Which excitation classes a density-matrix bound needs: As₂, (10e, 8o)

The bond length is set to 2.09 Å. H is the Coulomb Hamiltonian of 10 electrons in the 8 natural orbitals of a ¹Ag CASSCF/cc-pVDZ solution, with 28 inner orbitals (7 ag, 1 b₁g, 3 b₂g, 3 b₃g, 1 au, 7 b₁u, 3 b₂u, 3 b₃u) kept full. This finite model is defined by its integrals in double precision, and its lower bounds say nothing about the continuum.

Orbitals (D2h labels; main atomic weights):
1 (ag): mainly s (σ); As 4s 98%
2 (b₁u): mainly s (σ); As 4s 78%, As 4p 22%
3 (ag): σ; As 4p 96%
4 (b₂u), 5 (b₃u): π; As 4p 99%
6 (b₂g), 7 (b₃g): π*; As 4p 99%
8 (b₁u): σ*; As 4p 73%, As 4s 20%

The determinant Φ with occupations |22222000⟩ lies at −4468.3458 hartree. E is H's lowest singlet eigenvalue, in millihartree (mEh) from there, and −E will be called the correlation energy. If operators are sorted by whether each index is filled or empty in Φ, which classes tighten the lower bound?

Energy bounds are rounded outwards (lower ones down, upper ones up). The gaps and percentages that follow come from the printed numbers.

⟨H⟩ is linear in the one- and two-electron density matrices (the moments), so its minimum under conditions that every state obeys is a lower bound, here certified in interval arithmetic. The minimizing moments are called the optimum. With annihilators a, occupations n = a†a and their total N, ⟨B†B⟩ ≥ 0 for any linear combination B of monomials aa (D), a†a† (Q) or a†a (G). For aaa (T1) or a†aa (T2), the three-electron terms cancel in ⟨B†B + BB†⟩ ≥ 0. The moments are spin-invariant, and obey the sum rules ⟨X(N − 10)⟩ = ⟨XS_z⟩ = 0 for X = 1 or a†a.

Full CI (176 ¹Ag functions) gives a state Ψ with the leading weights |22222000⟩ 0.883, |22220200⟩ 0.026, |22202020⟩ 0.026, |22211110⟩ 0.026, |22121101⟩ 0.0086, |22112011⟩ 0.0086 and occupations 1.994, 1.987, 1.969, 1.900, 1.900, 0.107, 0.107, 0.034. Ψ proves E ≤ −94.829 and is numerically exact, so a lower bound's gap to that is its own slack. DQG gives E ≥ −103.95 in 0.06 s, a gap of 9.121 mEh, or 9.6% of the correlation energy.

Write o for an annihilator on the filled orbitals 1, 2, 3, 4 and 5, and v for one on the empty 6, 7 and 8. The column Φ has ⟨B†B⟩, or ⟨B†B + BB†⟩, in Φ for a monomial B on distinct spin orbitals. Moments are uncertified. Barring one class of monomials from the B of DQG gives:
class | monomials | Φ | E ≥ without it | factor on the gap
oo (D) | C(10,2) = 45 | 1 | −105.55 | ×1.18
ov (D) | 10×6 = 60 | 0 | −103.95 | ×1.00
vv (D) | C(6,2) = 15 | 0 | −105.55 | ×1.18
o†o† (Q) | C(10,2) = 45 | 0 | −134.3 | ×4.33
o†v† (Q) | 10×6 = 60 | 0 | −113.94 | ×2.10
v†v† (Q) | C(6,2) = 15 | 1 | −126.5 | ×3.47
o†o (G) | 10×10 = 100 | 0 | −132.5 | ×4.13
o†v (G) | 10×6 = 60 | 0 | −529 | ×47.6
v†o (G) | 6×10 = 60 | 1 | −517 | ×46.3
v†v (G) | 6×6 = 36 | 0 | −110.20 | ×1.69

Without oo, the optimum violates D, for example on orbitals 4 [π] and 6, 7 [π*]. Take B₁ = a₄↓a₄↑, B₂ = a₆↓a₆↑ and B₃ = a₇↓a₇↑.
rounded mean of | Ψ | optimum
B₁†B₁ = n₄↑n₄↓ | 0.931 | 0.928
B₂†B₂ = n₆↑n₆↓ | 0.035 | 0.036
B₃†B₃ = n₇↑n₇↓ | 0.035 | 0.036
B₁†B₂ = a†₄↑a†₄↓a₆↓a₆↑ | −0.016 | −0.020
B₁†B₃ = a†₄↑a†₄↓a₇↓a₇↑ | −0.166 | −0.184
B₂†B₃ = a†₆↑a†₆↓a₇↓a₇↑ | 0.009 | −0.015
For B = B₁ + 2B₂ + 4B₃, the last column gives ⟨B†B⟩ = 0.928 + 4×0.036 + 16×0.036 − 4×0.020 − 8×0.184 − 16×0.015 = −0.144, against 0.383 in Ψ.

Without o†o†, the optimum violates Q, for example on orbitals 4 [π] and 7 [π*]. Take B₁ = a†₇↑a†₇↓ and B₂ = a†₄↑a†₄↓.
rounded mean of | Ψ | optimum
B₁†B₁ = (1−n₇↑)(1−n₇↓) = 1 − n₇↑ − n₇↓ + n₇↑n₇↓ | 0.928 | 0.895
B₂†B₂ = (1−n₄↑)(1−n₄↓) = 1 − n₄↑ − n₄↓ + n₄↑n₄↓ | 0.031 | 0.028
B₁†B₂ = a₇↓a₇↑a†₄↑a†₄↓ = a†₄↑a†₄↓a₇↓a₇↑ | −0.166 | −0.207
In the last column the cross term's size exceeds the Cauchy–Schwarz limit √(0.895×0.028) = 0.158. For B = B₁ + 4B₂, ⟨B†B⟩ = 0.895 + 16×0.028 − 8×0.207 = −0.313, against 0.096 in Ψ.

Without o†v, the optimum violates G, for example on orbitals 4, 5 [π] and 6, 7 [π*]. Take B₁ = a†₆↑a₅↑, B₂ = a†₄↑a₇↑ and B₃ = a†₅↓a₆↓.
rounded mean of | Ψ | optimum
B₁†B₁ = n₅↑(1−n₆↑) = n₅↑ − n₅↑n₆↑ | 0.942 | 0.780
B₂†B₂ = (1−n₄↑)n₇↑ = n₇↑ − n₄↑n₇↑ | 0.046 | 0.205
B₃†B₃ = (1−n₅↓)n₆↓ = n₆↓ − n₅↓n₆↓ | 0.046 | 0.205
B₁†B₂ = a†₅↑a₆↑a†₄↑a₇↑ = −a†₄↑a†₅↑a₇↑a₆↑ | −0.042 | −0.402
B₁†B₃ = a†₅↑a₆↑a†₅↓a₆↓ = a†₅↑a†₅↓a₆↓a₆↑ | −0.166 | −0.401
B₂†B₃ = a†₇↑a₄↑a†₅↓a₆↓ = −a†₅↓a†₇↑a₆↓a₄↑ | 0.017 | −0.002
For B = B₁ + B₂ + B₃, the last column gives ⟨B†B⟩ = 0.780 + 0.205 + 0.205 − 2×0.402 − 2×0.401 − 2×0.002 = −0.420, against 0.652 in Ψ.

Now add one three-index class to DQG. An eigenvalue is the least value of a condition's mean square over B with coefficients of norm 1, here at the DQG optimum (– if above −10⁻⁵).
class | monomials | Φ | eigenvalue | E ≥ | gap closed
ooo (T1) | C(10,3) = 120 | 1 | – | −103.95 | 0%
oov (T1) | C(10,2)×6 = 270 | 0 | −0.0043 | −102.84 | 12%
ovv (T1) | 10×C(6,2) = 150 | 0 | −0.0012 | −103.92 | 0.3%
vvv (T1) | C(6,3) = 20 | 1 | – | −103.95 | 0%
o†oo (T2) | 10×C(10,2) = 450 | 0 | −0.0030 | −103.65 | 3.3%
o†ov (T2) | 10×10×6 = 600 | 0 | −0.0066 | −102.31 | 18%
o†vv (T2) | 10×C(6,2) = 150 | 1 | – | −103.95 | 0%
v†oo (T2) | 6×C(10,2) = 270 | 1 | – | −103.95 | 0%
v†ov (T2) | 6×10×6 = 360 | 0 | −0.0058 | −103.25 | 7.7%
v†vv (T2) | 6×C(6,2) = 90 | 0 | – | −103.95 | 0%

Within o†ov, the DQG optimum violates T2, for example on orbitals 4, 5 [π] and 7 [π*]. Take B₁ = a†₅↑a₇↑a₄↑ and B₂ = a†₅↓a₇↓a₄↑ (braces are anticommutators).
rounded mean of | Ψ | DQG
{B₁†, B₁} = n₄↑(1−n₅↑)n₇↑ + (1−n₄↑)n₅↑(1−n₇↑) = n₅↑ − n₄↑n₅↑ + n₄↑n₇↑ − n₅↑n₇↑ | 0.0073 | 0.0081
{B₂†, B₂} = n₄↑(1−n₅↓)n₇↓ + (1−n₄↑)n₅↓(1−n₇↓) | 0.0091 | 0.0034
{B₁†, B₂} = −[n₄↑ + (1−n₄↑)]a†₅↓a†₇↑a₇↓a₅↑ = −a†₅↓a†₇↑a₇↓a₅↑ | −0.0043 | −0.0076
In the last column the cross term's size exceeds the Cauchy–Schwarz limit √(0.0081×0.0034) = 0.0052. For B = B₁ + B₂, ⟨B†B + BB†⟩ = 0.0081 + 0.0034 − 2×0.0076 = −0.0037, against 0.0078 in Ψ. Alone, this 2×2 block gives E ≥ −103.91, closing 0.4% of the gap.

Two classes in the same B also bring their cross terms. The best six of the 21 pairs within T1 or T2:
pair | their separate shares | E ≥ | gap closed
o†oo with v†ov | 3.3% and 7.7% | −100.67 | 36%
o†ov with v†vv | 18% and 0% | −101.19 | 30%
o†ov with v†oo | 18% and 0% | −101.24 | 30%
o†oo with o†ov | 3.3% and 18% | −101.25 | 30%
o†ov with v†ov | 18% and 7.7% | −101.81 | 23%
o†ov with o†vv | 18% and 0% | −102.31 | 18%

Across o†oo and v†ov, the DQG optimum violates T2, for example on orbitals 1 [mainly s (σ)], 3 [σ], 4, 5 [π] and 7 [π*]. Take B₁ = a†₇↓a₇↑a₄↑, B₂ = a†₅↓a₅↑a₄↑ and B₃ = a†₁↓a₄↑a₃↑.
rounded mean of | Ψ | DQG
{B₁†, B₁} = n₄↑n₇↑(1−n₇↓) + (1−n₄↑)(1−n₇↑)n₇↓ = n₇↓ + n₄↑n₇↑ − n₄↑n₇↓ − n₇↑n₇↓ | 0.0069 | 0.0100
{B₂†, B₂} = n₄↑n₅↑(1−n₅↓) + (1−n₄↑)(1−n₅↑)n₅↓ | 0.0088 | 0.0052
{B₃†, B₃} = (1−n₁↓)n₃↑n₄↑ + n₁↓(1−n₃↑)(1−n₄↑) | 0.0049 | 0.0039
{B₁†, B₂} = [n₄↑ + (1−n₄↑)]a†₅↓a†₇↑a₇↓a₅↑ = a†₅↓a†₇↑a₇↓a₅↑ | 0.0043 | 0.0076
{B₁†, B₃} = −[n₄↑ + (1−n₄↑)]a†₁↓a†₇↑a₇↓a₃↑ = −a†₁↓a†₇↑a₇↓a₃↑ | −0.0006 | −0.0015
{B₂†, B₃} = −[n₄↑ + (1−n₄↑)]a†₁↓a†₅↑a₅↓a₃↑ = −a†₁↓a†₅↑a₅↓a₃↑ | 0.0012 | 0.0020
For B = B₁ − B₂ + B₃, the last column gives ⟨B†B + BB†⟩ = 0.0100 + 0.0052 + 0.0039 − 2×0.0076 − 2×0.0015 − 2×0.0020 = −0.0031, against 0.0084 in Ψ. Alone, this 3×3 block gives E ≥ −103.93, closing 0.2% of the gap.

Across o†ov and v†vv, the DQG optimum violates T2, for example on orbitals 4, 5 [π] and 6, 7 [π*]. Take B₁ = a†₆↓a₇↓a₇↑ and B₂ = a†₅↓a₇↓a₄↑.
rounded mean of | Ψ | DQG
{B₁†, B₁} = (1−n₆↓)n₇↑n₇↓ + n₆↓(1−n₇↑)(1−n₇↓) = n₆↓ − n₆↓n₇↑ − n₆↓n₇↓ + n₇↑n₇↓ | 0.0662 | 0.0751
{B₂†, B₂} = n₄↑(1−n₅↓)n₇↓ + (1−n₄↑)n₅↓(1−n₇↓) | 0.0091 | 0.0034
{B₁†, B₂} = [n₇↓ + (1−n₇↓)]a†₅↓a†₇↑a₆↓a₄↑ = a†₅↓a†₇↑a₆↓a₄↑ | −0.0172 | −0.0196
In the last column the cross term's size exceeds the Cauchy–Schwarz limit √(0.0751×0.0034) = 0.0160. For B = B₁ + 3B₂, ⟨B†B + BB†⟩ = 0.0751 + 9×0.0034 − 6×0.0196 = −0.0119, against 0.0449 in Ψ. Alone, this 2×2 block gains next to nothing.

From the best pair, classes are added according to the eigenvalue that they expose at the last optimum.
added | eigenvalue | spin-adapted operators | E ≥ | gap over −E | DQG gap closed | seconds
o†oo, v†ov | −0.0084 | 310 | −100.67 | 6.2% | 36% | 0.2
o†ov | −0.0028 | 535 | −99.00 | 4.4% | 54% | 0.3
o†vv | −0.0033 | 595 | −96.85 | 2.1% | 78% | 0.5
v†oo | −0.0014 | 700 | −96.214 | 1.5% | 85% | 0.6
v†vv | −0.0011 | 736 | −95.751 | 0.97% | 90% | 0.5
ooo, oov, ovv, vvv | not calculated | 960 | −95.751 | 0.97% | 90% | 0.8

With 32% of the operators, o†oo and v†ov bring 40% of what all of T1 and T2 bring.